Raising a lower bound with batches of operators: three C–H σ bonds and one lone pair of the molecule CC(C)(C)N

The molecule C₄H₁₁N (SMILES CC(C)(C)N, with its heavy atoms numbered from the left). Bond lengths in Å: C1–H6, C1–H7, C1–H8 1.09. We keep 8 electrons in 7 localized RHF/6-31G orbitals, and freeze the other 34. Filled in the mean field: 1 = σ(C1–H6), 2 = σ(C1–H8), 3 = σ(C1–H7), 4 = sp(N). Empty: 5 = σ*(C1–H8), 6 = σ*(C1–H6), 7 = σ*(C1–H7).

Let a_p and b_p remove an up and a down electron from orbital p, and E_pq = a_p†a_q + b_p†b_q. Then H = Σ h_pq E_pq + ½ Σ (pq|rs) (E_pq E_rs − δ_qr E_ps) is defined by these rounded integrals, with h_pq = h_qp and (pq|rs) = (qp|rs) = (rs|pq). Any others are set to zero. That can drop small repulsion integrals, apart from their mean field, which we add to h. With that and the rounding, this H is only a model of the active space. Energies are in millihartree.
h11 = −3270, h22 = −3319, h33 = −3349, h44 = −2332, h55 = −2476, h66 = −2440, h77 = −2485, h12 = −144, h13 = −142, h14 = 10, h15 = −38, h16 = −400, h17 = −38, h23 = −143, h24 = 2, h25 = −366, h26 = −18, h27 = −38, h34 = −4, h35 = −38, h36 = −15, h37 = −347, h46 = −15, h47 = −9, h56 = 20, h57 = 6, h67 = 21
(11|11) = 680, (11|22) = 406, (11|33) = 408, (11|44) = 173, (11|55) = 418, (11|66) = 633, (11|77) = 415, (22|22) = 679, (22|33) = 408, (22|44) = 199, (22|55) = 632, (22|66) = 417, (22|77) = 415, (33|33) = 681, (33|44) = 215, (33|55) = 419, (33|66) = 419, (33|77) = 633, (44|44) = 713, (44|55) = 196, (44|66) = 180, (44|77) = 210, (55|55) = 637, (55|66) = 429, (55|77) = 427, (66|66) = 637, (66|77) = 426, (77|77) = 637
(12|12) = 18, (13|13) = 18, (15|15) = 21, (16|16) = 158, (17|17) = 20, (23|23) = 18, (25|25) = 158, (26|26) = 21, (27|27) = 20, (35|35) = 21, (36|36) = 21, (37|37) = 158, (56|56) = 21, (57|57) = 21, (67|67) = 21
(11|12) = 20, (11|13) = 20, (11|15) = 9, (11|17) = 10, (11|25) = 96, (11|26) = 28, (11|27) = −13, (11|35) = −14, (11|36) = 27, (11|37) = 96, (11|56) = 8, (11|57) = −23, (22|12) = 20, (22|15) = 28, (22|16) = 95, (22|17) = −13, (22|23) = 20, (22|25) = −8, (22|26) = 10, (22|27) = 10, (22|35) = 28, (22|36) = −14, (22|37) = 95, (22|56) = 8, (22|57) = 8, (22|67) = −23, (33|13) = 20, (33|15) = −13, (33|16) = 96, (33|17) = 27, (33|23) = 21, (33|25) = 96, (33|26) = −13, (33|27) = 27, (33|34) = −8, (33|35) = 10, (33|36) = 9, (33|56) = −23, (33|57) = 8, (33|67) = 8, (44|16) = 26, (44|25) = 13, (44|26) = −10, (44|36) = −11, (44|46) = 15, (44|47) = 9, (44|56) = −8, (55|12) = 14, (55|15) = 21, (55|16) = 103, (55|23) = 13, (55|25) = −11, (55|35) = 21, (55|37) = 102, (55|67) = −17, (66|12) = 14, (66|13) = 13, (66|16) = −12, (66|25) = 102, (66|26) = 21, (66|36) = 20, (66|37) = 102, (66|57) = −17, (77|13) = 13, (77|16) = 102, (77|17) = 20, (77|23) = 14, (77|25) = 102, (77|27) = 20, (77|37) = −15, (77|56) = −17
(12|15) = 17, (12|26) = 17, (12|56) = 16, (13|17) = 17, (13|36) = 17, (13|67) = 16, (15|26) = 15, (15|56) = 18, (16|25) = 41, (16|37) = 41, (17|36) = 15, (17|67) = 18, (23|27) = 17, (23|35) = 17, (23|57) = 16, (25|37) = 41, (26|56) = 18, (27|35) = 15, (27|57) = 18, (35|57) = 18, (36|67) = 18

E₀ is the lowest energy of this finite-basis H for 8 electrons with total spin 0. ⟨H⟩ is linear in the moments γ_pq = ⟨E_pq⟩ and Γ(pq|rs) = ⟨E_pq E_rs⟩ − δ_qr γ_ps, the spin-free one- and two-electron reduced density matrices (RDMs). As H is real, we can take the state to be real, with γ_pq = γ_qp and Γ(pq|rs) = Γ(rs|pq) = Γ(qp|sr). Minimizing ⟨H⟩ over all values of the moments that meet a chosen set of necessary conditions is a semidefinite program, and gives a lower bound (the variational 2-RDM method, or bootstrap).

Our operators are the excitations E_pq, the triplet excitations M_pq = √6 b_p†a_q, the singlet pairs S_pq = b_q a_p + b_p a_q, the triplet pairs T_pq = √6 a_q a_p, the hole pairs S† and T†, and c_p = √2 a_p and c†. The square roots only clear fractions. Averaging a state over all directions of its spin leaves γ and Γ unchanged, so we always do so, for trial states too. Then γ and Γ determine the averages of our operators' products.

The N-representability conditions that we impose are:
- Sum rules, two for the number of electrons and one for the total spin: Σ γ_pp = 8, Σ_r Γ(pq|rr) = 7γ_pq and Σ_r Γ(pr|rq) = −2γ_pq.
- Box bounds: 0 ≤ γ_pp ≤ 2, 0 ≤ Γ(pp|qq) ≤ 4, and any other γ is within ±1 and Γ within ±2.
- ⟨A†A⟩ ≥ 0 for each single operator A above.
- The square O†O has ⟨O†O⟩ ≥ 0 for every real combination O of the operators in a chosen basis, so that their moment matrix ⟨A†B⟩ is positive semidefinite. It has a block for each type of operator, and the constant 1 counts as type E. Complete blocks give the P (S, T), Q (S†, T†) and G (E, M) conditions.

This H is small enough to diagonalize, so we do that first. To make a trial state, we take the main kets of the exact lowest state, and optimize and round their amplitudes. This trial state, which we don't normalize, gives an upper bound. In its kets, pq creates the singlet pair a_p†b_q† + a_q†b_p†, and pp creates a_p†b_p†.
ψ = 500|11 22 33 44⟩ − 45|11 22 44 77⟩ − 45|11 33 44 55⟩ − 45|22 33 44 66⟩ + 6|11 23 44 57⟩ + 6|12 33 44 56⟩ + 6|13 22 44 67⟩ − 4|11 22 44 55⟩ − 4|11 22 44 66⟩ − 4|11 33 44 66⟩ − 4|11 33 44 77⟩ + 4|11 44 55 77⟩ − 4|22 33 44 55⟩ − 4|22 33 44 77⟩ + 4|22 44 66 77⟩ + 4|33 44 55 66⟩ − 3|11 25 37 44⟩ − 3|16 22 37 44⟩ − 3|16 25 33 44⟩ − 2|11 23 44 55⟩ − 2|13 22 44 66⟩ − 2|13 22 44 77⟩
Its energy is U ≈ −14709.478, and its correlation energy, counted from its first ket, is 50. The orbitals hold 1.98, 1.98, 1.98, 2.00, 0.02, 0.02 and 0.02 electrons. By the gap we mean U minus the lower bound, and by a gain or loss a rise or fall of the lower bound. We also solve with complete blocks beforehand, and use that bound and E₀ to judge our progress and decide when to stop.

We start with these operators in the basis:
Complete blocks: S†, T†
The bound is then −15099.

For a large molecule, one solve for each operator is too slow, so here we add batches of up to 7. A candidate is an operator or small group that would give its block a negative eigenvalue at the minimizer, and its square is that of the lowest eigenvector. In each round we shortlist up to 80 candidates, by cheap estimates that use ψ. Choices are made before rounding, and ties or very near ties are broken arbitrarily. Gains, losses and computed bounds follow from the rounded gaps, so a very small gain or loss shows as zero. Moments, matrix entries, weights and other diagnostics are each rounded from unrounded values, so they can disagree in the last digits, or show as zero when small. Numbers are computed in floating point unless they are called proved. Proved bounds are rounded outwards, and the windows between them come from the printed numbers, as do percentages. By the minimizer we mean the optimal moments, taken near their analytic centre if they aren't unique.

If a square averages to −v at the minimizer, forcing it up to zero should raise the bound by about kv²/2, where k is its stiffness. A new operator often gains more than that, since it allows other squares too. One extra solve gives the stiffness of every square: 1/k = gᵀ(∇²Φ)⁻¹g, where g is the gradient of that average with respect to the independent moments, and Φ = −μ Σ log det is the interior-point solver's barrier, summed over the blocks and scalar inequalities, at the central path's point with μ = gap/200.

Candidates can overlap, if they push the minimizer the same way. With C_ij = g_iᵀ(∇²Φ)⁻¹g_j, the overlap of two is C_ij/√(C_ii C_jj), and a batch's joint estimate is the maximum of w·v − wᵀCw/2 over weights w ≥ 0. We fill batches in several ways: by violation per operator, by estimate per operator, by whatever adds most to the joint estimate per operator, and by estimate within each of the two most promising blocks, if that gives a full batch that is new. To offset the factors √6, we divide the violations in blocks M, T and T† by 3 before comparing them. We then solve again for each batch and keep the best. The gains of single candidates and pairs are shown only for comparison, and the pairs are mostly those with the lowest and highest overlaps.

The dual solution is a certificate: it writes ⟨H⟩ as the bound plus nonnegative terms, such as weighted squares. A term's slack is its value in ψ, so the slacks add up to the gap and show where the bound, or ψ, falls short. In a tight certificate, an operator's square can therefore have a large weight only if the operator nearly annihilates ψ. A certificate's split into squares isn't unique, so squares that we quote in different places can come from different splits.

Round 1. The gap is 390.
Terms with most slack, taking at most one from each block: the square of S33† + 0.99 S22† + 0.98 S11† + 0.73 S77† + … with weight 16 has 74; the square of T13† − T12† − 0.95 T23† + 0.69 T56† + … with weight 6.4 has 51.
The off-diagonal moments that lower the minimizer's energy most, relative to ψ, are Γ(57|66) = 1.52 (0.00 in ψ; coefficient −34 in ⟨H⟩, counting every term with this moment), Γ(55|67) = 1.44 (0.00 in ψ; coefficient −34 in ⟨H⟩) and Γ(56|77) = 1.40 (0.00 in ψ; coefficient −34 in ⟨H⟩).
The candidates in any of the batches:
add | lowest eigenvector of the enlarged matrix | eigenvalue −v | eigenvector's square in ψ | k | kv²/2 | gain
E57, E66 | 0.7 E57 − 0.7 E66 | −1.5 | 0.03 | 50 | 56 | 27
M56, M76 | 0.7 M76 + 0.7 M56 | −2.9 | 0.05 | 13 | 55 | 37
M65, M67 | 0.7 M67 + 0.7 M65 | −4.4 | 0.05 | 6.0 | 58 | 28
M65, M75 | 0.7 M75 + 0.7 M65 | −2.8 | 0.05 | 13 | 51 | 36
S55, S66, S77 | 0.6 S77 + 0.6 S66 + 0.6 S55 | −3.7 | 0.04 | 44 | 301 | 48
T35, T36, T37 | 0.6 T37 + 0.6 T35 + 0.6 T36 | −2.8 | 0.03 | 37 | 145 | 45
Some pairs of them:
one | other | overlap | gain from both
E57, E66 | M56, M76 | 0.72 | 38
E57, E66 | M65, M67 | 0.92 | 28
M56, M76 | M65, M67 | 0.75 | 53
M56, M76 | S55, S66, S77 | −0.08 | 84
The batches:
filled by | candidates | sum of estimates | joint estimate | gain
most violated | S55, S66, S77; M65, M67; E57, E66 | 415 | 361 | 76
highest estimates | S55, S66, S77; T35, T36, T37 | 446 | 370 | 78
best joint estimate | S55, S66, S77; M56, M76; M65, M75 | 407 | 418 | 112
We keep M56, M65, M75, M76, S55, S66 and S77. Since M56 takes an electron from the nearly empty σ*(C1–H6), it nearly annihilates ψ, and its square averages to only 0.052 there. The new certificate has M56 in the square of M76 + 0.59 M56 − 0.33 M65 − 0.04 M75, with weight 7.6, and its cross terms with M56 supply −18 of the coefficient −34 of Γ(57|66) in ⟨H⟩.

Round 2. The gap is 278.0.
Slack in each block or other part of the certificate, leaving out any that rounds to zero: box bounds 1, single operators 1, M 1, S 2, S† 179, T† 94.
The candidates in any of the batches:
add | eigenvector | −v | in ψ | k | kv²/2 | gain
E56, E57 | 0.7 E57 + 0.7 E56 | −2.2 | 0.02 | 12 | 29 | 13.1
E65, E67 | 0.7 E67 + 0.7 E65 | −2.3 | 0.02 | 13 | 34 | 15.6
M55 | 0.7 M55 − 0.6 M76 − 0.4 M56 − 0.1 M65 + … | −2.6 | 0.03 | 2.7 | 9.1 | 11.5
M66 | 0.7 M66 − 0.5 M75 − 0.4 M65 − 0.2 M56 + … | −3.1 | 0.03 | 2.1 | 10 | 13.8
M77 | 0.7 M77 + 0.4 M76 + 0.4 M75 + 0.3 M56 + … | −4.6 | 0.03 | 1.4 | 15 | 10.2
S11 | S66 + 0.2 S11 + 0.2 S55 + 0.2 S77 | −0.14 | 0.039 | 350 | 3.4 | 4.9
S16 | 0.7 S16 − 0.7 S66 + 0.2 S55 + 0.1 S77 | −0.53 | 0.016 | 120 | 17 | 24.3
S25 | 0.7 S25 − 0.7 S55 + 0.2 S66 + 0.1 S77 | −0.52 | 0.016 | 120 | 16 | 23.8
S33 | S77 + 0.2 S33 + 0.2 S66 + 0.1 S55 | −0.14 | 0.041 | 400 | 3.9 | 4.8
S35 | 0.7 S35 + 0.6 S55 + 0.5 S77 + 0.1 S66 | −0.50 | 0.030 | 31 | 3.9 | 10.8
S36 | 0.7 S36 + 0.5 S66 + 0.5 S77 + 0.2 S55 | −0.51 | 0.030 | 29 | 3.8 | 9.8
S37 | 0.7 S77 − 0.7 S37 − 0.08 S66 − 0.08 S55 | −0.65 | 0.017 | 120 | 25 | 35.4
T35, T36, T37 | 0.8 T37 + 0.5 T35 + 0.4 T36 | −2.7 | 0.02 | 22 | 80 | 33.3
T56, T57, T67 | 0.8 T56 + 0.5 T67 − 0.4 T57 | −2.7 | <0.01 | 22 | 80 | 30.3
Some pairs of them:
one | other | overlap | gain from both
E56, E57 | E65, E67 | −0.26 | 32.4
E56, E57 | M55 | 0.60 | 13.7
M77 | S25 | −0.06 | 35.2
T35, T36, T37 | T56, T57, T67 | 0.87 | 38.0
The batches:
filled by | candidates | sum of estimates | joint estimate | gain
most violated | M77; E65, E67; E56, E57; M66; M55 | 97.1 | 84 | 32.5
highest estimates | T35, T36, T37; T56, T57, T67; S37 | 185 | 101 | 61.2
best joint estimate | T35, T36, T37; S16; S37; S25; M77 | 153 | 158 | 138.3
block S only | S37; S16; S25; S35; S36; S33; S11 | 73.0 | 87 | 155.1
We keep S11, S16, S25, S33, S35, S36 and S37. To see why S66 and S11 go together, note that S66|22 33 44 66⟩ = S11|11 22 33 44⟩. These kets have amplitudes −45 and 500 in ψ, so they cancel in S66 + 0.09 S11. Its square averages to 0.00067 in ψ, against 0.033 for S66 alone. The new certificate has S11 in the square of S16 − 0.94 S66 − 0.19 S77 − 0.16 S11 + …, with weight 52, and its cross terms with S11 supply 32 of the coefficient 158 of Γ(16|16) in ⟨H⟩.

Round 3. The gap is 122.9.
Terms with most slack: the square of S22† + 0.57 S11† + 0.56 S33† − 0.28 S23† + … with weight 85 has 15; the square of T12† − 0.54 T23† − 0.21 T13† − 0.2 T56† + … with weight 48 has 14.
The candidates in any of the batches:
add | eigenvector | −v | in ψ | k | kv²/2 | gain
E25, E61 | E25 + 0.3 E61 | −0.12 | 0.18 | 370 | 2.7 | 3.8
E37, E52 | E37 + 0.3 E52 | −0.15 | 0.17 | 480 | 5.4 | 7.7
M15 | 0.7 M75 + 0.6 M15 + 0.3 M65 − 0.07 M76 + … | −0.28 | 0.031 | 25 | 1.0 | 1.7
M25 | 0.7 M56 + 0.6 M25 + 0.3 M76 + 0.2 M65 + … | −0.25 | 0.048 | 26 | 0.8 | 1.5
M27 | 0.8 M56 − 0.6 M27 + 0.1 M76 − 0.05 M65 + … | −0.35 | 0.033 | 15 | 0.9 | 1.4
M36 | 0.7 M75 − 0.6 M36 + 0.3 M76 − 0.2 M56 + … | −0.31 | 0.032 | 17 | 0.8 | 1.2
M55 | 0.7 M55 − 0.4 M56 − 0.4 M65 − 0.4 M75 + … | −4.3 | 0.03 | 1.0 | 9.2 | 2.8
M66 | 0.7 M66 + 0.5 M56 + 0.5 M65 − 0.2 M76 + … | −3.5 | 0.02 | 0.75 | 4.6 | 1.5
M77 | 0.7 M77 + 0.7 M75 + 0.2 M76 + 0.06 M65 + … | −2.5 | 0.03 | 1.6 | 5.0 | 1.7
S15 | 0.7 S15 + 0.5 S55 − 0.3 S77 − 0.3 S66 + … | −0.16 | 0.022 | 67 | 0.9 | 2.9
S17 | 0.7 S17 + 0.6 S77 + 0.3 S55 + 0.1 S33 + … | −0.19 | 0.023 | 69 | 1.2 | 2.4
S22 | 0.8 S55 − 0.6 S25 + 0.2 S22 + 0.1 S77 + … | −0.19 | 0.10 | 360 | 6.5 | 10.2
S26 | 0.7 S26 + 0.6 S66 − 0.4 S55 + 0.08 S11 + … | −0.30 | 0.016 | 96 | 4.3 | 5.0
S27 | 0.7 S27 + 0.6 S77 − 0.3 S55 + 0.2 S66 + … | −0.27 | 0.016 | 85 | 3.1 | 4.6
S56 | 0.7 S56 + 0.5 S55 − 0.5 S66 + 0.1 S77 + … | −2.3 | 0.01 | 1.8 | 4.8 | 3.8
S57 | 0.7 S57 + 0.5 S55 − 0.5 S77 − 0.05 S25 + … | −2.2 | 0.01 | 2.2 | 5.3 | 2.6
S67 | 0.7 S67 + 0.5 S66 − 0.4 S77 + 0.2 S35 + … | −0.69 | 0.003 | 1.6 | 0.4 | 1.7
Some pairs of them:
one | other | overlap | gain from both
E37, E52 | M36 | −0.10 | 10.2
M36 | S67 | −0.26 | 2.3
M55 | S56 | 0.90 | 4.5
M66 | S56 | 0.95 | 3.8
The batches:
filled by | candidates | sum of estimates | joint estimate | gain
most violated | S56; S57; M55; M66; M77; S67; S26 | 33.6 | 14 | 13.0
highest estimates | M55; S22; M77; S57; S56; M66; S26 | 39.7 | 15 | 16.3
best joint estimate | M55; E37, E52; S22; E25, E61; S26 | 28.1 | 25 | 66.2
block S only | S22; S57; S56; S26; S27; S17; S15 | 26.1 | 16 | 22.9
block M only | M55; M77; M66; M15; M27; M25; M36 | 22.3 | 13 | 12.0
We keep E25, E37, E52, E61, M55, S22 and S26. The new certificate has E52 in the square of E25 + 0.91 E37 + 0.23 E52 + 0.21 E61, with weight 119, and its cross terms with E52 supply 50 of the coefficient 82 of Γ(25|37) in ⟨H⟩.

Round 4. The gap is 56.7.
The candidates in any of the batches:
add | eigenvector | −v | in ψ | k | kv²/2 | gain
E16 | 0.7 E16 + 0.5 E37 + 0.4 E25 + 0.2 E61 + … | −0.16 | 0.058 | 710 | 9.1 | 11.4
E26 | 0.7 E26 − 0.7 E37 − 0.1 E25 − 0.1 E61 + … | −0.048 | 0.033 | 710 | 0.8 | 1.2
E35 | 0.7 E35 + 0.6 E25 − 0.3 E37 + 0.04 E61 + … | −0.019 | 0.0033 | 1600 | 0.3 | 0.9
E36 | 0.7 E36 − 0.6 E25 − 0.3 E37 − 0.1 E52 + … | −0.051 | 0.022 | 590 | 0.8 | 1.0
E56 | 0.7 E37 + 0.7 E56 + 0.07 E61 + 0.07 E52 + … | −0.16 | 0.030 | 20 | 0.3 | 0.3
E72 | 0.9 E25 + 0.4 E37 + 0.2 E52 − 0.03 E72 + … | −0.0018 | 0.044 | 19000 | <0.1 | 0.2
E73 | 0.8 E37 + 0.6 E25 + 0.2 E73 + 0.1 E52 + … | −0.065 | 0.058 | 3600 | 7.6 | 10.5
E75 | 0.7 E25 − 0.7 E75 − 0.1 E37 + 0.08 E52 + … | −0.11 | 0.010 | 66 | 0.4 | 0.8
M15 | 0.7 M15 − 0.7 M55 + 0.3 M75 − 0.1 M65 + … | −0.36 | 0.009 | 33 | 2.1 | 2.8
M57 | 0.7 M57 + 0.7 M76 + 0.1 M56 − 0.09 M65 + … | −0.83 | 0.051 | 0.20 | 0.1 | 0.1
M67 | 0.7 M75 + 0.7 M67 + 0.1 M65 − 0.08 M56 + … | −0.84 | 0.051 | 0.20 | 0.1 | 0.3
S12 | 0.7 S66 − 0.4 S77 + 0.3 S55 − 0.07 S12 + … | −0.010 | 0.025 | 1000 | 0.1 | 0.4
S13 | 0.7 S66 + 0.7 S77 + 0.2 S55 − 0.06 S13 + … | −0.0061 | 0.027 | 1800 | <0.1 | 0.2
S15 | 0.7 S15 + 0.7 S55 − 0.09 S25 + 0.08 S22 + … | −0.22 | 0.011 | 93 | 2.3 | 3.4
S17 | 0.7 S77 + 0.7 S17 + 0.1 S33 + 0.08 S55 + … | −0.16 | 0.013 | 83 | 1.1 | 1.7
S27 | 0.7 S77 + 0.7 S27 + 0.09 S33 − 0.05 S66 + … | −0.28 | 0.013 | 72 | 2.8 | 3.3
S56 | 0.7 S56 − 0.7 S77 + 0.09 S66 − 0.08 S36 + … | −0.58 | 0.002 | 0.47 | 0.1 | 1.0
S57 | 0.7 S57 − 0.5 S25 + 0.4 S36 + 0.3 S77 + … | −0.22 | 0.006 | 87 | 2.1 | 3.2
S67 | 0.7 S67 + 0.4 S77 − 0.4 S26 − 0.3 S66 + … | −0.19 | 0.007 | 1.1 | <0.1 | 1.5
Some pairs of them:
one | other | overlap | gain from both
E16 | E72 | −0.41 | 11.4
E73 | M57 | 0.03 | 11.0
M57 | M67 | 1.00 | 0.3
M57 | S56 | 1.00 | 1.2
The batches:
filled by | candidates | sum of estimates | joint estimate | gain
most violated | S56; M67; S27; M57; S57; S15; S67 | 7.5 | 7.1 | 12.3
highest estimates | E16; E73; S27; S15; M15; S57; S17 | 27.1 | 26 | 32.9
best joint estimate | E16; E73; S27; S17; S15; E26; E72 | 23.7 | 31 | 32.4
block E only | E16; E73; E26; E36; E75; E35; E56 | 19.3 | 17 | 23.6
block S only | S27; S15; S57; S17; S56; S12; S13 | 8.5 | 11 | 12.9
We keep E16, E73, M15, S15, S17, S27 and S57. Note that E37|11 22 44 77⟩ = E73|11 22 33 44⟩. These kets have amplitudes −45 and 500 in ψ, so they cancel in E37 + 0.09 E73. Its square averages to 0.0023 in ψ, against 0.018 for E37 alone. The new certificate has E73 in the square of E37 + 0.51 E16 + 0.5 E25 + 0.15 E73 + …, with weight 176, and its cross terms with E73 supply 53 of the coefficient 158 of Γ(37|37) in ⟨H⟩.

Round 5. The gap is 23.78.
Terms with most slack: the square of S12† + 0.91 S13† + 0.81 S23† − 0.25 S26† + … with weight 41 has 2.5; the square of E16 + 0.97 E25 + 0.95 E37 + 0.18 E61 + … with weight 105 has 1.4; the square of T36† − T35† − 0.84 T25† − 0.42 T15† + … with weight 13 has 1.3.
Off the diagonal, the energy is lowered most by Γ(25|66) = −0.05 (0.00 in ψ; coefficient 204 in ⟨H⟩), Γ(16|16) = −0.23 (−0.18 in ψ; coefficient 158 in ⟨H⟩), Γ(37|37) = −0.23 (−0.18 in ψ; coefficient 158 in ⟨H⟩) and Γ(25|25) = −0.23 (−0.18 in ψ; coefficient 158 in ⟨H⟩).
The candidates in any of the batches:
add | eigenvector | −v | in ψ | k | kv²/2 | gain
E15 | 0.7 E15 − 0.7 E37 − 0.2 E16 + 0.1 E25 + … | −0.015 | 0.0009 | 850 | 0.10 | 0.39
E17 | 0.7 E17 − 0.6 E25 − 0.3 E16 + 0.3 E37 + … | −0.013 | 0.0009 | 830 | 0.07 | 0.15
E26 | 0.7 E26 − 0.6 E37 − 0.3 E25 + 0.1 E16 + … | −0.014 | 0.0016 | 930 | 0.09 | 0.34
E27 | 0.7 E27 − 0.6 E16 + 0.3 E37 − 0.3 E25 + … | −0.012 | 0.0006 | 1100 | 0.08 | 0.31
E35 | 0.7 E35 − 0.6 E16 − 0.3 E37 + 0.2 E25 + … | −0.015 | 0.0008 | 1100 | 0.12 | 0.53
E36 | 0.7 E36 − 0.4 E37 − 0.4 E25 + 0.3 E16 + … | −0.013 | 0.0012 | 1300 | 0.11 | 0.26
E57, E76 | 0.7 E76 + 0.7 E57 − 0.1 E16 − 0.1 E25 + … | −0.32 | 0.019 | 0.61 | 0.03 | 0.08
E65 | 0.6 E65 − 0.6 E25 − 0.5 E37 − 0.09 E52 + … | −0.058 | 0.010 | 21 | 0.04 | 0.11
E67, E75 | 0.7 E67 + 0.7 E75 − 0.1 E25 − 0.09 E37 + … | −0.32 | 0.019 | 0.61 | 0.03 | 0.10
M11 | 0.7 M11 − 0.6 M55 − 0.3 M75 − 0.2 M76 + … | −0.031 | 0.013 | 870 | 0.42 | 0.83
M13 | 0.8 M55 + 0.5 M13 − 0.3 M75 + 0.2 M15 + … | −0.011 | 0.020 | 660 | 0.04 | 0.22
M16 | 0.7 M75 − 0.6 M16 − 0.4 M55 + 0.2 M76 + … | −0.090 | 0.043 | 9.1 | 0.04 | 0.07
M22 | 0.7 M22 − 0.6 M76 − 0.4 M75 − 0.1 M15 + … | −0.017 | 0.027 | 560 | 0.08 | 0.22
M26 | 0.7 M55 + 0.6 M26 − 0.3 M56 − 0.2 M75 + … | −0.095 | 0.010 | 23 | 0.10 | 0.17
M31 | 0.6 M76 + 0.5 M31 + 0.4 M55 + 0.4 M75 + … | −0.019 | 0.038 | 710 | 0.13 | 0.38
M33 | 0.7 M33 − 0.4 M65 − 0.4 M55 − 0.4 M56 + … | −0.048 | 0.018 | 370 | 0.43 | 1.12
M36 | 0.8 M55 − 0.6 M36 + 0.2 M76 − 0.09 M56 + … | −0.056 | 0.0076 | 26 | 0.04 | 0.07
M57 | 0.7 M57 − 0.7 M76 + … | −1.0 | 0.05 | 0.064 | 0.03 | 0.12
M67 | 0.7 M67 − 0.7 M75 + … | −1.0 | 0.05 | 0.064 | 0.03 | 0.15
S56 | 0.7 S56 + 0.7 S77 + 0.06 S33 + 0.05 S35 + … | −0.66 | 0.001 | 0.15 | 0.03 | 0.88
Some pairs of them:
one | other | overlap | gain from both
E26 | M36 | −0.20 | 0.52
M22 | M31 | 0.17 | 0.51
M57 | M67 | 1.00 | 0.16
M57 | S56 | 1.00 | 0.90
The batches:
filled by | candidates | sum of estimates | joint estimate | gain
most violated | S56; M57; M67; E57, E76; E67, E75 | 0.15 | 0.03 | 1.04
highest estimates | M33; M11; M31; E35; E36; M26; E15 | 1.41 | 1.1 | 2.86
best joint estimate | M33; M11; M26; M16; M31; E36; S56 | 1.26 | 1.2 | 3.09
block M only | M33; M11; M31; M26; M22; M36; M13 | 1.24 | 1.0 | 5.38
block E only | E35; E36; E15; E26; E27; E17; E65 | 0.61 | 0.50 | 2.65
We keep M11, M13, M22, M26, M31, M33 and M36. Since M31 puts an electron into the nearly full σ(C1–H7), it nearly annihilates ψ, and its square averages to only 0.052 there. The new certificate has M31 in the square of M55 + M22 + 0.61 M76 + 0.5 M31 + …, with weight 12.

Round 6. The gap is 18.40.
The candidates in any of the batches:
add | eigenvector | −v | in ψ | k | kv²/2 | gain
E12 | 0.8 E37 − 0.4 E12 + 0.4 E16 + 0.1 E73 + … | −0.0028 | 0.0047 | 3100 | 0.01 | 0.06
E13 | 0.9 E25 − 0.5 E13 + 0.2 E16 + 0.1 E52 + … | −0.0057 | 0.0060 | 2100 | 0.03 | 0.14
E31 | 0.8 E25 − 0.5 E31 + 0.1 E52 + 0.1 E37 + … | −0.0074 | 0.0065 | 1500 | 0.04 | 0.13
E36, E75 | 0.7 E75 + 0.7 E36 − 0.06 E25 − 0.05 E16 + … | −0.13 | 0.010 | 17 | 0.14 | 0.18
E57, E76 | 0.7 E57 + 0.7 E76 + … | −0.60 | 0.020 | 0.39 | 0.07 | 0.14
E65 | 0.7 E37 − 0.7 E65 + 0.3 E25 + 0.08 E73 + … | −0.056 | 0.0094 | 52 | 0.08 | 0.10
E67, E75 | 0.7 E67 + 0.7 E75 + 0.07 E25 + … | −0.60 | 0.019 | 0.40 | 0.07 | 0.09
M12 | 0.5 M11 − 0.5 M12 − 0.4 M65 + 0.3 M55 + … | −0.010 | 0.025 | 580 | 0.03 | 0.13
M16 | 0.7 M75 − 0.6 M16 + 0.4 M76 + 0.1 M56 + … | −0.065 | 0.050 | 11 | 0.02 | 0.15
M21 | 0.5 M21 − 0.5 M22 + 0.4 M56 + 0.3 M36 + … | −0.013 | 0.027 | 450 | 0.04 | 0.14
M32 | 0.5 M32 + 0.4 M11 + 0.4 M75 + 0.4 M76 + … | −0.014 | 0.034 | 440 | 0.04 | 0.13
M35 | 0.6 M35 − 0.6 M65 − 0.3 M75 + 0.2 M36 + … | −0.078 | 0.029 | 22 | 0.07 | 0.20
M37 | 0.7 M65 − 0.7 M37 − 0.1 M55 + 0.1 M56 + … | −0.18 | 0.049 | 7.6 | 0.12 | 0.18
M57 | 0.7 M57 − 0.7 M76 − 0.07 M26 + … | −1.8 | 0.05 | 0.044 | 0.07 | 0.17
M67 | 0.7 M67 − 0.7 M75 − 0.05 M15 + … | −1.8 | 0.05 | 0.044 | 0.07 | 0.19
S23 | 0.8 S57 + 0.4 S36 − 0.3 S17 + 0.08 S23 + … | −0.011 | 0.011 | 660 | 0.04 | 0.10
S56 | 0.7 S56 + 0.7 S77 + 0.07 S27 + 0.06 S17 + … | −1.2 | <0.01 | 0.10 | 0.07 | 0.59
Some pairs of them:
one | other | overlap | gain from both
E12 | E13 | −0.31 | 0.22
E36, E75 | S56 | 0.00 | 0.74
M57 | S56 | 1.00 | 0.64
M67 | S56 | 1.00 | 0.70
The batches:
filled by | candidates | sum of estimates | joint estimate | gain
most violated | S56; M57; M67; E67, E75; E57, E76 | 0.35 | 0.07 | 0.86
highest estimates | M37; E65; S56; M57; M67; E36, E75 | 0.55 | 0.21 | 1.00
best joint estimate | M37; S56; M35; S23; E12; E13; M16 | 0.36 | 0.39 | 1.31
block M only | M37; M57; M67; M35; M32; M21; M12 | 0.44 | 0.28 | 1.18
block E only | E65; E36, E75; E31; E57, E76; E13 | 0.36 | 0.25 | 0.99
We keep E12, E13, M16, M35, M37, S23 and S56.

Round 7. The gap is 17.09.
Terms with most slack: the square of S12† − 0.41 S11† − 0.31 S22† − 0.24 S33† + … with weight 112 has 1.7; the square of T26† + 0.92 T15† − 0.67 T27† − 0.53 T17† + … with weight 17 has 1.6.
The candidates in any of the batches:
add | eigenvector | −v | in ψ | k | kv²/2 | gain
E15, E67 | 0.7 E67 + 0.6 E15 + 0.2 E13 − 0.1 E25 + … | −0.046 | 0.0079 | 18 | 0.02 | 0.20
E17 | 0.7 E12 + 0.6 E17 − 0.4 E13 + 0.1 E37 + … | −0.012 | 0.013 | 1200 | 0.09 | 0.14
E21 | 0.6 E37 − 0.5 E21 + 0.5 E12 − 0.3 E13 + … | −0.0059 | 0.010 | 2000 | 0.03 | 0.14
E23 | 0.8 E16 − 0.5 E23 + 0.3 E25 − 0.1 E12 + … | −0.0058 | 0.0067 | 2100 | 0.04 | 0.14
E26 | 0.7 E37 + 0.6 E26 + 0.4 E16 + 0.1 E73 + … | −0.015 | 0.0077 | 350 | 0.04 | 0.17
E31 | 0.7 E25 − 0.5 E31 + 0.3 E13 − 0.3 E12 + … | −0.0056 | 0.0083 | 2300 | 0.04 | 0.09
E32 | 0.8 E16 − 0.6 E32 + 0.2 E37 + 0.1 E61 + … | −0.0093 | 0.0078 | 1700 | 0.07 | 0.14
E57 | 0.7 E57 − 0.6 E16 − 0.3 E37 + 0.06 E25 + … | −0.041 | 0.010 | 18 | 0.02 | 0.04
E75 | 0.7 E16 + 0.7 E75 + 0.06 E61 − 0.03 E25 + … | −0.10 | 0.009 | 19 | 0.10 | 0.11
M12 | 0.5 M12 − 0.4 M11 + 0.4 M65 + 0.3 M33 + … | −0.0090 | 0.025 | 750 | 0.03 | 0.12
M17 | 0.7 M65 − 0.7 M17 + 0.1 M56 + 0.08 M22 + … | −0.14 | 0.027 | 9.3 | 0.09 | 0.21
M25, M52, M61, M73 | 0.6 M25 + 0.6 M16 + 0.5 M37 − 0.1 M52 + … | −0.19 | 0.057 | 170 | 3.1 | 4.04
M32 | 0.6 M32 + 0.4 M11 − 0.4 M33 + 0.4 M75 + … | −0.012 | 0.026 | 680 | 0.05 | 0.16
M66 | 0.8 M66 − 0.6 M76 − 0.2 M56 − 0.1 M31 + … | −0.070 | 0.023 | 0.23 | <0.01 | 0.38
S12 | 0.9 S56 + 0.3 S16 − 0.2 S55 + 0.09 S12 + … | −0.010 | 0.011 | 1800 | 0.09 | 0.14
S67 | 0.7 S67 + 0.5 S15 + 0.4 S66 − 0.3 S77 + … | −0.083 | 0.0051 | 0.39 | <0.01 | 0.18
Some pairs of them:
one | other | overlap | gain from both
E21 | E23 | −0.42 | 0.35
E23 | E32 | 0.26 | 0.28
E75 | M17 | 0.97 | 0.26
M66 | S67 | 1.00 | 0.53
The batches:
filled by | candidates | sum of estimates | joint estimate | gain
most violated | E75; S67; M17; E57; M66; E15, E67 | 0.23 | 0.12 | 0.88
highest estimates | M25, M52, M61, M73; E75; S12; M17 | 3.38 | 3.2 | 4.36
best joint estimate | M25, M52, M61, M73; E32; E75; E31 | 3.31 | 3.3 | 4.77
block M only | M25, M52, M61, M73; M17; M32; M12 | 3.27 | 3.2 | 4.40
block E only | E75; E17; E32; E26; E31; E21; E23 | 0.41 | 0.30 | 1.10
We keep E31, E32, E75, M25, M52, M61 and M73.

Round 8. The gap is 12.32.
Terms with most slack: the square of T15† + 0.95 T26† + 0.49 T16† + 0.44 T25† + … with weight 21 has 1.4; the square of E25 + 0.94 E37 + 0.89 E16 + 0.17 E52 + … with weight 112 has 1.2.
The candidates in any of the batches:
add | eigenvector | −v | in ψ | k | kv²/2 | gain
E15 | 0.7 E15 − 0.4 E37 − 0.4 E75 − 0.3 E16 + … | −0.019 | 0.0059 | 390 | 0.07 | 0.31
E17 | 0.6 E17 − 0.5 E25 + 0.5 E37 − 0.3 E16 + … | −0.0075 | 0.0012 | 1400 | 0.04 | 0.18
E23 | 0.7 E16 + 0.4 E32 + 0.4 E75 − 0.4 E23 + … | −0.0041 | 0.0052 | 6100 | 0.05 | 0.18
E27 | 0.7 E27 − 0.5 E16 − 0.4 E25 + 0.3 E37 + … | −0.0070 | 0.0011 | 1300 | 0.03 | 0.12
E35 | 0.7 E35 − 0.6 E16 − 0.3 E37 + 0.2 E31 + … | −0.012 | 0.0054 | 540 | 0.04 | 0.10
E36 | 0.8 E37 − 0.5 E36 − 0.2 E32 − 0.1 E25 + … | −0.0027 | 0.0021 | 4600 | 0.02 | 0.06
E65 | 0.7 E65 + 0.6 E12 − 0.1 E75 − 0.1 E25 + … | −0.012 | 0.0076 | 3300 | 0.24 | 0.62
E66, E67 | 0.7 E67 + 0.6 E66 − 0.3 E25 + 0.1 E13 + … | −0.12 | 0.021 | 2.1 | 0.02 | 0.70
E76 | 0.7 E76 + 0.5 E25 + 0.5 E31 − 0.1 E13 + … | −0.023 | 0.0058 | 220 | 0.06 | 0.63
E77 | 0.7 E25 + 0.5 E16 + 0.4 E77 − 0.1 E13 + … | −0.016 | 0.010 | 200 | 0.03 | 0.07
M17 | 0.6 M17 + 0.5 M55 + 0.4 M15 + 0.2 M37 + … | −0.023 | 0.0074 | 160 | 0.04 | 0.17
M21 | 0.5 M55 − 0.4 M26 − 0.4 M36 − 0.3 M21 + … | −0.0051 | 0.012 | 2000 | 0.03 | 0.09
M23 | 0.7 M16 + 0.5 M25 − 0.3 M26 − 0.2 M23 + … | −0.0034 | 0.011 | 4300 | 0.02 | 0.08
M27 | 0.7 M27 − 0.4 M16 − 0.3 M56 − 0.3 M25 + … | −0.029 | 0.012 | 140 | 0.06 | 0.19
M51 | 0.6 M25 − 0.5 M26 − 0.4 M37 + 0.03 M51 + … | −0.0056 | 0.0083 | 1600 | 0.03 | 0.07
M57 | 0.6 M57 + 0.5 M26 + 0.4 M75 + 0.4 M56 + … | −0.031 | 0.032 | 32 | 0.02 | 0.03
M62 | 0.5 M16 − 0.4 M15 − 0.4 M26 + 0.04 M62 + … | −0.0056 | 0.012 | 1900 | 0.03 | 0.09
M66 | 0.7 M66 − 0.7 M76 − 0.05 M25 − 0.03 M55 + … | −0.37 | 0.026 | 0.20 | 0.01 | 0.38
M77 | 0.7 M77 + 0.7 M76 + 0.05 M25 + 0.05 M55 + … | −0.36 | 0.026 | 0.20 | 0.01 | 0.38
S12 | 0.8 S56 − 0.3 S55 − 0.3 S66 + 0.07 S12 + … | −0.0078 | 0.0068 | 4400 | 0.13 | 0.17
S67 | 0.7 S67 + 0.5 S66 − 0.5 S77 + 0.04 S11 + … | −0.36 | 0.001 | 0.23 | 0.01 | 0.38
Some pairs of them:
one | other | overlap | gain from both
E27 | M66 | −0.04 | 0.51
E76 | M57 | −0.33 | 0.65
M66 | S67 | 1.00 | 0.64
M77 | S67 | 1.00 | 0.64
The batches:
filled by | candidates | sum of estimates | joint estimate | gain
most violated | S67; M66; M77; E66, E67; E76; E15 | 0.18 | 0.11 | 2.22
highest estimates | E65; S12; E15; M27; E76; E23; M17 | 0.65 | 0.45 | 2.38
best joint estimate | E65; E15; E36; S12; E35; M23; E77 | 0.55 | 0.54 | 1.82
block E only | E65; E15; E76; E23; E35; E17; E27 | 0.53 | 0.47 | 3.01
block M only | M27; M17; M62; M21; M51; M23; M57 | 0.23 | 0.16 | 0.87
We keep E15, E17, E23, E27, E35, E65 and E76.

With 56 operators added, the bound is −14718.79 and the gap is 9.31. We stop here to keep the program small.

Gains from completing one block: E → 4.55; M → 1.39; S → 0.63; T → 0.47.
Completing every block, which gives all of P, Q and G, would leave a gap of 4.26. Adding the T1 and T2 conditions as well, ⟨O†O + OO†⟩ ≥ 0 for every cubic O, would leave 0.571.

Call an orbital full if it holds over 1.5 electrons in ψ, empty if under 0.5, and otherwise half-full. This is what the bound loses when a whole class of operators is taken out of the basis, leaving aside the constant and any linear operators:
block | takes electrons from | puts them into | operators | loss
E | full | full | 5 | 3.23
E | empty | full | 7 | 85.6
E | full | empty | 3 | 85.2
E | empty | empty | 3 | 2.75
M | full | full | 5 | 2.07
M | empty | full | 7 | 6.64
M | full | empty | 3 | 6.14
M | empty | empty | 5 | 0.80
S | full, full | – | 4 | 11.81
S | empty, full | – | 9 | 64.1
S | empty, empty | – | 5 | 100.8
S† | – | full, full | 10 | 479
S† | – | empty, full | 12 | 625
S† | – | empty, empty | 6 | 17.80
T† | – | full, full | 6 | 499
T† | – | empty, full | 12 | 767
T† | – | empty, empty | 3 | 0.12

The sum-of-squares certificate for the conditions that we chose, rounded to rational numbers and verified in exact arithmetic, proves E₀ ≥ −14718.79. These are some of its main squares:
weight | operator | slack
236 | E25 + 0.25 E37 + 0.24 E16 + 0.12 E52 + … | 0.5
213 | E37 + 0.21 E16 + 0.11 E73 + 0.09 E27 + … | 0.3
133 | S11† − 0.36 S16† + 0.1 S66† + 0.09 S33† + … | 0.3
133 | S22† − 0.36 S25† + 0.12 S37† + 0.11 S33† + … | 0.3
114 | S33† − 0.36 S37† + 0.12 S16† + 0.11 S23† + … | 0.2
41 | M16 + 0.43 M37 + 0.4 M25 + 0.15 M11 + … | 0.2
Note that E25|11 33 44 55⟩ = E52|11 22 33 44⟩. These kets have amplitudes −45 and 500 in ψ, so they cancel in E25 + 0.09 E52. Its square averages to 0.0023 in ψ, against 0.018 for E25 alone.

With the trial state, we have proved −14718.79 ≤ E₀ ≤ −14709.47, a window of 9.32, or 19% of ψ's correlation energy. Our earlier diagonalization gave E₀ ≈ −14710.01, so the lower bound is off by 8.78 and the upper by 0.54.